Ground-state bootstrap of an anharmonic well in a magnetic field

A spinless particle of unit mass and charge moves in ℝ³, with ħ = 1, in a uniform field B = 2 along z. H = ½(p − A)² + V, with A = ½B(−y, x, 0) and
  V = 0.5(x² + y² + z²) + 0.25(x² + y² + z²)² − 0.25(x²y² + x²z² + y²z²).
Bound the ground energy E₀ on both sides.

Bounds, including those on V and trial energies, are rounded outwards (lower ones down, upper ones up). Widths, growth factors and percentages come from the printed numbers, and keep two significant digits.

Expanded,
  H = 0.5p_x² + 0.5p_y² + 0.5p_z² − xp_y + yp_x + 0.25x⁴ + 0.25x²y² + 0.25x²z² + 0.25y⁴ + 0.25y²z² + 0.25z⁴ + x² + y² + 0.5z².
Means are averaged over the symmetries z → −z; (x, y) → (−x, −y); y → −y with complex conjugation; (x, y) → (y, −x). The equations of motion are
  i[H, x] = p_x + y
  i[H, y] = p_y − x
  i[H, z] = p_z
  i[H, p_x] = p_y − x³ − 0.5xy² − 0.5xz² − 2x
  i[H, p_y] = −p_x − 0.5x²y − y³ − 0.5yz² − 2y
  i[H, p_z] = −0.5x²z − 0.5y²z − z³ − z
and stationarity gives
  O = xp_x: ⟨p_x²⟩ + ⟨xp_y⟩ + ⟨yp_x⟩ − ⟨x⁴⟩ − 0.5⟨x²y²⟩ − 0.5⟨x²z²⟩ − 2⟨x²⟩ = 0
  O = yp_y: ⟨p_y²⟩ − ⟨xp_y⟩ − ⟨yp_x⟩ − 0.5⟨x²y²⟩ − ⟨y⁴⟩ − 0.5⟨y²z²⟩ − 2⟨y²⟩ = 0
  O = zp_z: ⟨p_z²⟩ − 0.5⟨x²z²⟩ − 0.5⟨y²z²⟩ − ⟨z⁴⟩ − ⟨z²⟩ = 0
No operator lowers the ground energy, so ⟨O†[H, O]⟩ ≥ 0:
  O = x − iy: −⟨xp_y⟩ + ⟨yp_x⟩ + ⟨x²⟩ + ⟨y²⟩ + 1 ≥ 0
  O = p_x + ip_y: −⟨p_x²⟩ − ⟨p_y²⟩ + ⟨x³p_y⟩ − 0.5⟨x²yp_x⟩ + 0.5⟨xy²p_y⟩ + 0.5⟨xz²p_y⟩ − ⟨y³p_x⟩ − 0.5⟨yz²p_x⟩ + 2⟨xp_y⟩ − 2⟨yp_x⟩ + 1.75⟨x²⟩ + 1.75⟨y²⟩ + 0.5⟨z²⟩ + 2 ≥ 0
  O = p_x − ip_y: ⟨p_x²⟩ + ⟨p_y²⟩ − ⟨x³p_y⟩ + 0.5⟨x²yp_x⟩ − 0.5⟨xy²p_y⟩ − 0.5⟨xz²p_y⟩ + ⟨y³p_x⟩ + 0.5⟨yz²p_x⟩ − 2⟨xp_y⟩ + 2⟨yp_x⟩ + 1.75⟨x²⟩ + 1.75⟨y²⟩ + 0.5⟨z²⟩ + 2 ≥ 0
  O = p_x − ix: −⟨p_x²⟩ + ⟨xp_y⟩ − ⟨yp_x⟩ − ⟨x⁴⟩ − 0.5⟨x²y²⟩ − 0.5⟨x²z²⟩ − 0.5⟨x²⟩ + 0.25⟨y²⟩ + 0.25⟨z²⟩ + 1.5 ≥ 0
  O = p_z − iz: −⟨p_z²⟩ − 0.5⟨x²z²⟩ − 0.5⟨y²z²⟩ − ⟨z⁴⟩ + 0.25⟨x²⟩ + 0.25⟨y²⟩ + 0.5⟨z²⟩ + 1 ≥ 0
Products of x and p are Weyl-ordered.

The lowest Landau level and V ≥ −0.001, which a sum of squares proves, give E₀ ≥ 0.999. With mixed moments, H equals 2.1 + Σ v†Gv, where the positive pivots of G's Gaussian elimination show that it is a sum of squares:
  v = (z², y², x², 1), G = [0.25, 0.125, 0.125, −0.173; 0.125, 0.25, 0.125, −0.165; 0.125, 0.125, 0.25, −0.165; −0.173, −0.165, −0.165, 0.175], pivots ≈ 0.25, 0.19, 0.17, 0.0060
    v†Gv = 0.25x⁴ + 0.25x²y² + 0.25x²z² + 0.25y⁴ + 0.25y²z² + 0.25z⁴ − 0.33x² − 0.33y² − 0.346z² + 0.175
  v = (p_y, ip_x, iy, x), G = [0.5, −0.307, −0.813, −0.5; −0.307, 0.5, 0.5, 0.813; −0.813, 0.5, 1.33, 0.815; −0.5, 0.813, 0.815, 1.33], pivots ≈ 0.50, 0.31, 0.0081, 0.0080
    v†Gv = 0.5p_x² + 0.5p_y² − xp_y + yp_x + 1.33x² + 1.33y² − 1.626
  v = (ip_z, z), G = [0.5, 0.649; 0.649, 0.846], pivots ≈ 0.50, 0.0036
    v†Gv = 0.5p_z² + 0.846z² − 0.649
So E₀ ≥ 2.1.

By themselves, squares O†O with O above weight 2 add nothing, since their leading terms can't cancel. They count in the rows that impose both ⟨O†O⟩ ≥ 0 and ⟨O†[H, O]⟩ ≥ 0. The weights are 1 for x, y and z and 2 for each momentum. The table has the least and greatest ⟨H⟩ that the constraints allow, for all O up to a weight, from exactly checked semidefinite duals. The width between them is relative to E₀ − min V ≈ 2.26.

constraints | free moments | lower | upper | width | seconds
squares only | 9 | 2.11 | none | — | 0.03
both, weight 2 | 9 | 2.11 | 2.47 | 0.16 | 0.07
both, weight 3 | 22 | 2.25574 | 2.2644 | 0.0038 | 0.2
both, weight 4 | 44 | 2.2561843 | 2.256227 | 1.9×10⁻⁵ | 0.6
both, weight 5 | 83 | 2.25618566 | 2.25618568 | 8.8×10⁻⁹ | 5

A trial state with 24 oscillator states a mode gives E₀ ≤ 2.25618567. With constraints left out at weight 3, each bound's distance from the opposite end of the best interval, [2.25618566, 2.25618567], grows by the factor in brackets:

restriction | lower | upper
momenta appear in no product | 2.2516 (×10) | 2.47 (×26)
no O above weight 2 mixes variables | 2.2494 (×15) | 2.271 (×1.8)
⟨O†[H, O]⟩ ≥ 0 only to weight 2, stationarity kept | 2.11 (×330) | 2.47 (×26)
⟨O†O⟩ only to weight 2 | 2.11 (×330) | 2.47 (×26)

With ⟨H⟩ at most the trial state's energy, the constraints bound other means, beside uncertified values.

mean of | certified at weight 3 | an optimum with squares only
L = xp_y − yp_x | [−0.00007, 0.00094] | 0 within 10⁻⁴
x² + y² | [0.5658, 0.5674] | 0.61
(x² + y²)² | [0.6206, 0.6270] | 0.38

The trial states (x + iy)ᵐ exp(−(x² + y²)/4v − z²/1.32) have energies
  m = 0: 0.25/v + 825611/1320000 + 2.165v + 1.75v² ≤ 2.262 at v = 0.28
  m = 1: 0.5/v − 494389/1320000 + 4.33v + 5.25v² ≤ 3.030 at v = 0.27
At B = 0, weight 3 and a trial state put the ground energy in [1.94923, 1.94991], so the diamagnetic shift is in [0.306275, 0.306956]. Keeping the zero-field state adds B²⟨x² + y²⟩/8 ≈ 0.3328, which is 8.4% above the shift's upper bound. In other fields, at weight 3:

B | E₀ | ⟨xp_y − yp_x⟩
1 | [2.030, 2.043] | [−0.0018, 0.0041]
3 | [2.5828, 2.5895] | [−0.0003, 0.0035]
4 | [2.9734, 2.9790] | [−0.0002, 0.0030]